Order of two Bloch levels at Γ in a hexagonal lattice with space group P6̄c2

A particle in the infinite continuum has H = −∇² + V, with

V = −0.5 C₁ − 0.4 C₂
C₁ = [sin x − sin y − sin(x − y)] cos 2z
C₂ = [sin(2x − y) − sin(x − 2y) − sin(x + y)] sin z

The coordinates are the phases bᵢ·r of the cell's reciprocal basis, so ∇² = ∂x² + ∂x∂y + ∂y² + 0.5∂z², with energies in units of ħ²b₁²/2m. Reciprocal vectors G = (h, j, l) have integer entries, and |G|² = h² + hj + j² + 0.5l².

At Bloch vector k = (0, 0, 0), sector A is even under (x, y, z) → (x, x − y, −z), and odd under (−x + y, y, z + π). Sector B is odd under (−x + y, y, z + π) and (−y, −x, −z). Bound their lowest levels, E_A and E_B, and Δ = E_B − E_A.

Bounds are rounded outwards (lower ones down, upper ones up), and each term in a sum's upper bound is rounded up. Percentages and bounds on Δ come from the printed numbers.

Term by term V ≥ −(0.5×3 + 0.4×3) = −2.7, and subdividing the cell proves V ≥ v = −1.3.

Sector A has symmetrized waves of kinetic energy 0.5, 1.5, 1.5, …, of which four are needed.

function | kinetic energy t | mean square
f₁ = cos z | 0.5 | 1/2
f₂ = [sin x − sin y − sin(x − y)] cos z | 1.5 | 3/4
f₃ = [sin(2x − y) − sin(x − 2y) − sin(x + y)] sin 2z | 5 | 3/4
f₄ = [sin x − sin y − sin(x − y)] cos 3z | 5.5 | 3/4

C₁f₁ = (1/2) f₂ + (1/2) f₄
C₂f₁ = (1/2) f₃
Vf₁ = −0.25 f₂ − 0.2 f₃ − 0.25 f₄

So f₁ has energy θ = 0.5, and squared couplings (after normalization) w₂ = 0.25²×(3/2) = 0.09375, w₃ = 0.2²×(3/2) = 0.06 and w₄ = 0.25²×(3/2) = 0.09375. Orthogonal to f₁, H ≥ t + v ≥ 1.5 − 1.3 = 0.2. By the Schur complement, any E below 0.2 with Σ w/(t + v − E) ≤ θ − E is a lower bound. At E = −0.01 the sum is 0.09375/0.21 + 0.06/3.71 + 0.09375/4.21 ≤ 0.447 + 0.017 + 0.023 = 0.487, and θ − E = 0.51, so E_A ≥ −0.01. Temple's inequality gives nothing from f₁, since 0.2, the bound on the sector's second level, doesn't exceed θ. V averages 0 in f₂, so f₁ + u f₂ has energy (0.5 − 0.75 u + 2.25 u²)/(1 + 1.5 u²), and u = 0.23 gives E_A ≤ 0.42.

Sector B starts at t = 0.5, 1.5, 1.5, …, of which five are needed.

function | t | mean square
g₁ = sin z | 0.5 | 1/2
g₂ = [sin x − sin y − sin(x − y)] sin z | 1.5 | 3/4
g₃ = sin(2x − y) − sin(x − 2y) − sin(x + y) | 3 | 3/2
g₄ = [sin(2x − y) − sin(x − 2y) − sin(x + y)] cos 2z | 5 | 3/4
g₅ = [sin x − sin y − sin(x − y)] sin 3z | 5.5 | 3/4

C₁g₁ = −(1/2) g₂ + (1/2) g₅
C₂g₁ = (1/2) g₃ − (1/2) g₄
Vg₁ = 0.25 g₂ − 0.2 g₃ + 0.2 g₄ − 0.25 g₅

Here θ = 0.5, and w₂ = 0.25²×(3/2) = 0.09375, w₃ = 0.2²×3 = 0.12, w₄ = 0.2²×(3/2) = 0.06 and w₅ = 0.25²×(3/2) = 0.09375. E must stay below 1.5 − 1.3 = 0.2. At E = −0.03 the sum is 0.09375/0.23 + 0.12/1.73 + 0.06/3.73 + 0.09375/4.23 ≤ 0.408 + 0.070 + 0.017 + 0.023 = 0.518, and θ − E = 0.53, so E_B ≥ −0.03. Temple fails, as 0.2 ≤ θ. V averages 0 in g₂, so g₁ + u g₂ has energy (0.5 + 0.75 u + 2.25 u²)/(1 + 1.5 u²), and u = −0.23 gives E_B ≤ 0.42.

So far −0.45 ≤ Δ ≤ 0.43, which leaves the order open. Now let P project on a sector's n functions of least kinetic energy, listed above or not. Ritz's upper bound ignores the rest. Schur's lower bound keeps the couplings to them, but lowers V to −1.3 among them. Aronszajn's lowers W = V + 1.3 ≥ 0 to WP(PWP)⁻¹PW, and also bounds the second level, which Temple's inequality needs.

sector | n | Ritz (upper) | Schur | Aronszajn | Temple | (upper − best lower)/splitting | time
A | 1 | 0.50 | −0.01 | 0.05 | no bound | 1084% | 4 ms
A | 3 | 0.410 | 0.358 | 0.361 | 0.193 | 118% | 4 ms
A | 7 | 0.406 | 0.361 | 0.363 | 0.210 | 104% | 5 ms
A | 17 | 0.37248 | 0.37232 | 0.37233 | 0.37050 | 0.36% | 6 ms
A | 41 | 0.37234351 | 0.37234259 | 0.37234260 | 0.37232412 | 0.0022% | 10 ms
A | 93 | 0.37234266 | 0.37234264 | 0.37234264 | 0.37234245 | 4.8×10⁻⁵% | 24 ms
B | 1 | 0.50 | −0.03 | 0.04 | no bound | 1109% | 4 ms
B | 3 | 0.41 | 0.28 | 0.29 | 0.04 | 289% | 5 ms
B | 8 | 0.366 | 0.319 | 0.322 | 0.166 | 106% | 5 ms
B | 18 | 0.3320 | 0.3306 | 0.3307 | 0.3205 | 3.1% | 6 ms
B | 41 | 0.330873 | 0.330845 | 0.330846 | 0.330442 | 0.065% | 11 ms
B | 92 | 0.33084793 | 0.33084789 | 0.33084789 | 0.33084719 | 9.6×10⁻⁵% | 25 ms

Hence −0.04149477 ≤ Δ ≤ −0.04149471, and B is lower. Among all the levels at this k (uncertified), E_A is band 3 and E_B is band 2.

First-order perturbation theory gives Δ = 0, missing the splitting. Second order gives 0.5 − 0.09375/1 − 0.06/4.5 − 0.09375/5 ≈ 0.37417 for A, which is provably too high, by about 4.4% of |Δ|. For B it gives 0.5 − 0.09375/1 − 0.12/2.5 − 0.06/4.5 − 0.09375/5 ≈ 0.32617, which is provably too low, by about 11% of |Δ|.

Against E_A ≈ 0.3723, at n = 7 the Ritz value, 0.4054, is 0.0331 too high and the Schur bound, 0.3611, is 0.0112 too low. The omitted part of the state has mean kinetic energy 5.4 and mean potential −0.1 (uncertified), where the bound assumes −1.3. Giving every omitted function the least of their kinetic energies, 5, makes the Schur bound 0.3556, which multiplies its error by 1.5. Using the floor −2.7 instead makes the Schur bound 0.3344, which multiplies its error by 3.4.